Five s and d bosons between the U(5), O(6) and SU(3) limits: the lowest L = 4 level

In the interacting boson model of a nucleus, five bosons occupy one s and five d states. With n_d the number of d bosons, d̃_m = (−1)^m d_(−m) and T_k = [d† × d̃] coupled to rank k,
H = 4 n_d − Q·Q + 2 T₃·T₃, Q = d†s + s†d̃ − 0.8 (√7/2) T₂,
in units of the quadrupole strength. Bound E, the lowest energy with angular momentum L = 4.

After allowing for any numerical error, bounds are rounded outwards (lower ones down, upper ones up), and gaps come from the printed numbers. In the pair matrices, diagonal elements are rounded down, and the others away from zero.

Q = 0.2 Q′ + 0.8 Q″ mixes generators of O(6) and SU(3), so Q·Q = 0.2 Q′·Q′ + 0.8 Q″·Q″ − 0.28 T₂·T₂. In the labels σ of O(6) and τ of O(5), Q′·Q′ = σ(σ + 4) − τ(τ + 3), while Q″·Q″ = C/2 − 3L(L + 1)/8 with the SU(3) Casimir C = λ² + μ² + λμ + 3λ + 3μ, and T₂·T₂ = [4n_d(n_d + 5) − 4τ(τ + 3) + L(L + 1)]/14. Also T₃·T₃ = τ(τ + 3)/2 − L(L + 1)/10. So at L = 4, H = f − 0.2 σ(σ + 4) − 0.4 C, with f = 4.4 n_d + 0.08 n_d² + 1.12 τ(τ + 3) + 2.4, and E is at least the sum of the parts' minima. This L allows τ = 2, 3, 4, 5 with n_d = τ, τ + 2, …, and f is least at n_d = 2, τ = 2. With σ ≤ 5 and C ≤ 10·13 (at λ = 10, μ = 0), E ≥ 22.72 − 9 − 52 ≥ −38.28. The first two parts both conserve τ, and together are tridiagonal in n_d, since σ(σ + 4) = 5·9 − P†P with P = d̃·d̃ − s². At τ = 2 the diagonal is (14.92, 27.08) and the off-diagonal −0.2·(√108), with no eigenvalue below 14.57. Next, τ = 3 has none below 27.75, τ = 4 none below 43.64 and τ = 5 none below 62.20. So E ≥ 14.57 − 52 ≥ −37.43.

H is also a sum over 10 pairs, once one-body terms are shared among 4 partners. On the pair states (s², d²) of spin 0, (sd, d²) of spin 2 and d² of spin 4, the pair Hamiltonian, rounded so that its lowest eigenvalues can only fall, is [−2.5, −4.4722; −4.4722, −5.5], [−2.08, 2.9934; 2.9934, 6.02] and 2.1, with lowest eigenvalues ≥ −8.7171, −3.0662 and 2.1. So E ≥ 10·(−8.7171) ≥ −87.18. Fixing ⟨L·L⟩ = 20 gives −42.11. That optimum is no state, since its unrounded moments give ⟨|d†s − s†d̃|²⟩ ≈ −13 and ⟨T₃·T₃⟩ ≈ −1.2.

Squares of one-body operators can't be negative, so they can be subtracted from H first, as can any multiple of L·L − 20, which vanishes in this sector. The best choice, rounded, is O₁†·O₁ + 0.61 (L·L − 20), with O₁ = −0.5 d†s + 0.7 s†d̃. The pair matrices become [−1.905, −2.9069; −2.9069, 0.965], [−2.95, 2.9934; 2.9934, 8.825] and −3.635, with lowest eigenvalues ≥ −3.7119, −3.6673 and −3.635. So E ≥ 10·(−3.7119) ≥ −37.12. Unrounded, the bound is −36.72. Reoptimized, it falls to −40.11 without the squares of rank 2, while any other one kind can be left out to these digits.

The lowest L = 4 states of the three symmetry limits, and diagonalization (16 states), give upper bounds. The relaxations' moments are uncertified.
source | bound on E | ⟨n_d⟩ | ⟨n_d²⟩ | ⟨Q·Q⟩ | ⟨T₃·T₃⟩
U(5) vibrator | ≤ −17.87 | 2.00 | 4.00 | 31.88 | 3.00
O(6) γ-soft rotor | ≤ −23.63 | 2.50 | 7.00 | 39.64 | 3.00
SU(3) rotor | ≤ −27.08 | 3.33 | 12.06 | 50.23 | 4.90
diagonalization | ≤ −30.13 | 2.76 | 8.46 | 48.95 | 3.89
with squares (40 ms) | ≥ −36.72 | 2.70 | 10.59 | 49.47 | 0.98
pairs and L·L (30 ms) | ≥ −42.11 | 2.83 | 14.13 | 50.93 | −1.24
So −36.72 ≤ E ≤ −30.13, with the lower bound from the unrounded squares, which aren't printed. Relative to the quadrupole energy 48.95, the gaps are 17% for the separate Casimirs, 15% for the tridiagonal bound, 24% for pairs with ⟨L·L⟩ fixed and 13% with squares. Those last two fix only the mean of L·L, and mixing 2/11 of the true L = 10 level into the L = 0 one meets that at the energy (2/11)·21.00 + (9/11)·(−46.19) ≈ −33.97, which no positivity condition could exclude.

Two lower bounds and the upper bound, for even L up to 8:
L | tridiagonal | with squares | E ≤
0 | −57.90 | −48.51 | −46.19
2 | −49.55 | −45.23 | −40.45
4 | −37.43 | −36.72 | −30.13
6 | −21.61 | −23.27 | −16.08
8 | −2.12 | −4.76 | 1.10
E(2) − E(0) lies between 0.96 and 8.06, and the ratio [E(4) − E(0)]/[E(2) − E(0)] between 1.46 and 16.73.